Moment hierarchy for the spin-1/2 Heisenberg model on the simplex-decorated quartz net, J = (1, 1, 1, 1)

Spins 1/2 sit on the infinite quartz net with every site replaced by a fully connected group of sites, one for each of its bonds. Its 3D cell has twelve sites (A1 to A12), and A12(−1,−1,0) is A12 shifted by (−1,−1,0) cells. Each cell's 24 bonds form four symmetry classes:
class 1, J₁ = 1: A1–A3, A2–A9, A4–A7, A5–A11, A6–A10, A8–A12 (making dimers)
class 2, J₂ = 1: A1–A12, A2–A4, A3–A8, A5–A6, A7–A9, A10–A11 (making dimers)
class 3, J₃ = 1: A1–A8, A2–A7, A3–A12, A4–A9, A5–A10, A6–A11 (making dimers)
class 4, J₄ = 1: A1–A2, A3–A5, A4–A12(−1,−1,0), A6–A8(0,−1,0), A7–A10(−1,0,−1), A9–A11(0,0,−1) (making dimers)
H = Σ J Sᵢ·Sⱼ counts each bond once, with ħ = 1. Bound the ground-state energy per site, e.

Bounds and proved ranges are rounded outwards (lower ends down, upper ends up), and a tiny safety margin can shift even round values. Gaps and percentages come from the printed numbers.

Let c₁, c₂, c₃, c₄ be the means of ⟨S·S⟩ over each class. Then e = 0.5 c₁ + 0.5 c₂ + 0.5 c₃ + 0.5 c₄. Squares give a first bound. Their four-spin terms cancel by S×S = iS, and an unbonded pair is given its extreme S·S.
Let S be A1's spin, and L₁ the spin of A3, L₂ the spin of A12, L₃ the spin of A8 and L₄ the spin of A2. For U = −2.02 S − 0.37 L₁ − 0.37 L₂ − 0.37 L₃ − 0.52 L₄ + iS×(0.77 L₁ + 0.77 L₂ + 0.77 L₃ + L₄) and V = 1.01 + S·(0.77 L₁ + 0.77 L₂ + 0.77 L₃ + L₄),
  0 ≤ U†·U + V² = 4.0804 + 4.9983 S·L₁ + 4.9983 S·L₂ + 4.9983 S·L₃ + 6.1208 S·L₄ + 0.581575 L₁² + 1.16315 L₁·L₂ + 1.16315 L₁·L₃ + 1.5398 L₁·L₄ + 0.581575 L₂² + 1.16315 L₂·L₃ + 1.5398 L₂·L₄ + 0.581575 L₃² + 1.5398 L₃·L₄ + 1.0204 L₄².
On average S·L₁ = c₁, S·L₂ = c₂, S·L₃ = c₃, S·L₄ = c₄, L₁² = 0.75, L₁·L₂ = c₃, L₁·L₃ = c₂, L₁·L₄ ≤ 0.25, L₂² = 0.75, L₂·L₃ = c₁, L₂·L₄ ≤ 0.25, L₃² = 0.75, L₃·L₄ ≤ 0.25 and L₄² = 0.75, so 6.16145 c₁ + 6.16145 c₂ + 6.16145 c₃ + 6.1208 c₄ ≥ −233891/32000.
Multiplying by 0.08115 gives e ≥ −0.59314 + R, with the remainder R = −0.000002 c₁ − 0.000002 c₂ − 0.000002 c₃ + 0.0033 c₄ (rounded away from zero). Since c₁ ≤ 1/4, c₂ ≤ 1/4, c₃ ≤ 1/4 and c₄ ≥ −3/4, R ≥ −0.00248. So e ≥ −0.5957.

Any state bounds e from above. These repeat a unit along the given cell vectors, perhaps with commuting or disjoint gates on top, so that interval arithmetic can evaluate them on the infinite lattice.
optimized unit | repeated by | e ≤
twelve unentangled spins | (1,0,0) (0,1,0) (0,0,1) | −0.25 + 10⁻⁶
twelve spins with 24 commuting gates exp(−iθSᶻSᶻ), one a bond, in local axes | (1,0,0) (0,1,0) (0,0,1) | −0.4203
one 16-site and one 8-site cluster | (1,0,0) (0,1,0) (0,0,2) | −0.4032
one 16-site and one 8-site cluster joined by six 4-site gates | (1,0,0) (0,1,0) (0,0,2) | −0.4516

The matrix ⟨P†Q⟩ over any list of operators is positive semidefinite in every state. A ground state averaged over symmetries keeps its energy, so entries can be equated under translations and 12 point operations, and many vanish or coincide by spin symmetries and time reversal. Optimizing over the remaining entries, or moments, is a semidefinite program, whose dual certificate is verified in interval arithmetic. The list is centred on A1, with 1 included, and reach is the sum of an operator's sites' distances from the centre, in bonds. For example, with A1, A3, A12 as sites 0 to 2, the matrix's real part, summed over components, includes
P \ Q | S₀ | S₁ | S₂ | iS₀×S₁ | iS₀×S₂
S₀ | 3/4 | c₁ | c₂ | −c₁ | −c₂
S₁ | c₁ | 3/4 | c₃ | c₁ | 0
S₂ | c₂ | c₃ | 3/4 | 0 | c₂
iS₀×S₁ | −c₁ | c₁ | 0 | 3/8 − (1/2)c₁ | (1/2)c₃
iS₀×S₂ | −c₂ | 0 | c₂ | (1/2)c₃ | 3/8 − (1/2)c₂

rung | operators added (how many) | moments | e ≥ | relative gap to −0.4516 | uncertified c₁, c₂, c₃, c₄ | seconds
1 | Sᵢ to reach 1 (5) | 7 | −0.7501 | 66% | −0.250, −0.250, −0.250, −0.750 | <0.1
2 | Sᵢ to reach 4 (41) | 182 | −0.7501 | 66% | −0.245, −0.250, −0.255, −0.750 | <0.1
3 | Sᵢ·Sⱼ on bonds to reach 4 (16) | 230 | −0.6081 | 35% | −0.204, −0.207, −0.192, −0.613 | <0.1
4 | Sᵢ×Sⱼ on bonds to reach 6 (37) | 566 | −0.5094 | 13% | −0.168, −0.168, −0.168, −0.514 | 0.1
5 | rank-2 SᵢSⱼ on bonds to reach 4 (16) | 566 | −0.5094 | 13% | −0.168, −0.168, −0.168, −0.514 | 0.1
6 | products of spins two steps apart to reach 3 (45) | 1028 | −0.5089 | 13% | −0.168, −0.168, −0.168, −0.513 | 0.4
7 | three-spin products to reach 2 (24) | 1370 | −0.5021 | 11% | −0.154, −0.154, −0.154, −0.541 | 0.8
8 | Sᵢ·Sⱼ on bonds to reach 5 (28); Sᵢ×Sⱼ on bonds to reach 8 (64); rank-2 SᵢSⱼ on bonds to reach 5 (28); products of spins two steps apart to reach 4 (81); three-spin products to reach 5 (88) | 4438 | −0.4951 | 9.6% | −0.151, −0.151, −0.151, −0.538 | 19
Rank 2 is the symmetric traceless part of the tensor product, and pairs two steps apart get all three products. Three-spin products live on connected triples, as Sᵢ(Sⱼ·Sₖ) and Sᵢ·(Sⱼ×Sₖ). The levels of a two-arm star require c₃ + c₄ ≥ −1, but rung 2 has −1.005. Rung 3 has −0.805.

Starting from rung 7's −0.5021, each group of operators is either dropped or extended by one shell, and the extensions' gains were used to choose rung 8:
operators | e ≥ if dropped | next reach (how many) | moments | e ≥ if extended
Sᵢ | −0.5171 | 5 (77) | 1955 | −0.5020
Sᵢ·Sⱼ on bonds | −0.5022 | 5 (28) | 1502 | −0.5021
Sᵢ×Sⱼ on bonds | −0.5219 | 7 (55) | 1992 | −0.5002
rank-2 SᵢSⱼ on bonds | −0.5021 | 5 (28) | 1502 | −0.5021
products of spins two steps apart | −0.5026 | 4 (81) | 1802 | −0.5020
three-spin products | −0.5089 | 3 (52) | 1604 | −0.4994
Dropping Sᵢ×Sⱼ on bonds costs most, 0.0198 or 39% of that rung's gap. Of the extensions that were run, that of three-spin products gains most, 0.0027 or 5.3% of that rung's gap. Adding Sᵢ·Sⱼ on bonds gained 0.142 at first, but only 0.0001 of that is lost by dropping them now.

Rung 8 raises the −0.5957 worked out above to −0.4951, with a separate certificate that isn't printed. So −0.4951 ≤ e ≤ −0.4516, which is 0.2016 to 0.2451 below the unentangled state's −0.25. Diagonalizing 12 sites with periods (1,0,0) (0,1,0) (0,0,1) gives an uncertified −0.5135, which the lower bound rules out for the infinite lattice. Minimizing and maximizing a mean under rung 7 and e ≤ −0.4516 bounds it too.
symmetry-averaged mean | rung 8, uncertified | best trial state | proved range
c₁ | −0.151 | −0.121 | −0.635 to 0.238
c₂ | −0.151 | −0.198 | −0.635 to 0.238
c₃ | −0.151 | −0.043 | not run
c₄ | −0.538 | −0.541 | −0.719 to −0.217
S·S on A1–A5 (2 steps) | 0.086 | not run | −0.232 to 0.240
S·S on A1–A4 (2 steps) | 0.086 | not run | −0.233 to 0.240
S·S on A1–A11(0,0,−1) (3 steps) | −0.092 | not run | ≥ −0.406
S·S on A1–A11 (3 steps) | −0.025 | not run | not run
S·S on A1–A10(0,0,−1) (4 steps) | 0.021 | not run | not run

At other values of J₂, rung 7 and a state with commuting gates, its repeating unit and angles chosen afresh for each row, give these bounds, beside the rung's uncertified means:
J₂ | e ≥ | e ≤ | relative gap | c₁ | c₂ | c₃ | c₄ | S·S on A1–A5
0.25 | −0.5496 | −0.4922 | 12% | −0.39 | 0.21 | −0.39 | −0.38 | 0.18
0.5 | −0.5246 | −0.4665 | 12% | −0.37 | 0.19 | −0.37 | −0.41 | 0.18
0.75 | −0.5035 | −0.4423 | 14% | −0.32 | 0.13 | −0.32 | −0.46 | 0.16
1.25 | −0.5420 | −0.4718 | 15% | −0.05 | −0.46 | −0.05 | −0.41 | 0.03
1.5 | −0.6104 | −0.5624 | 8.5% | −0.02 | −0.62 | −0.02 | −0.26 | 0.01
2 | −0.7793 | −0.7499 | 3.9% | −0.002 | −0.71 | −0.002 | −0.14 | 0.001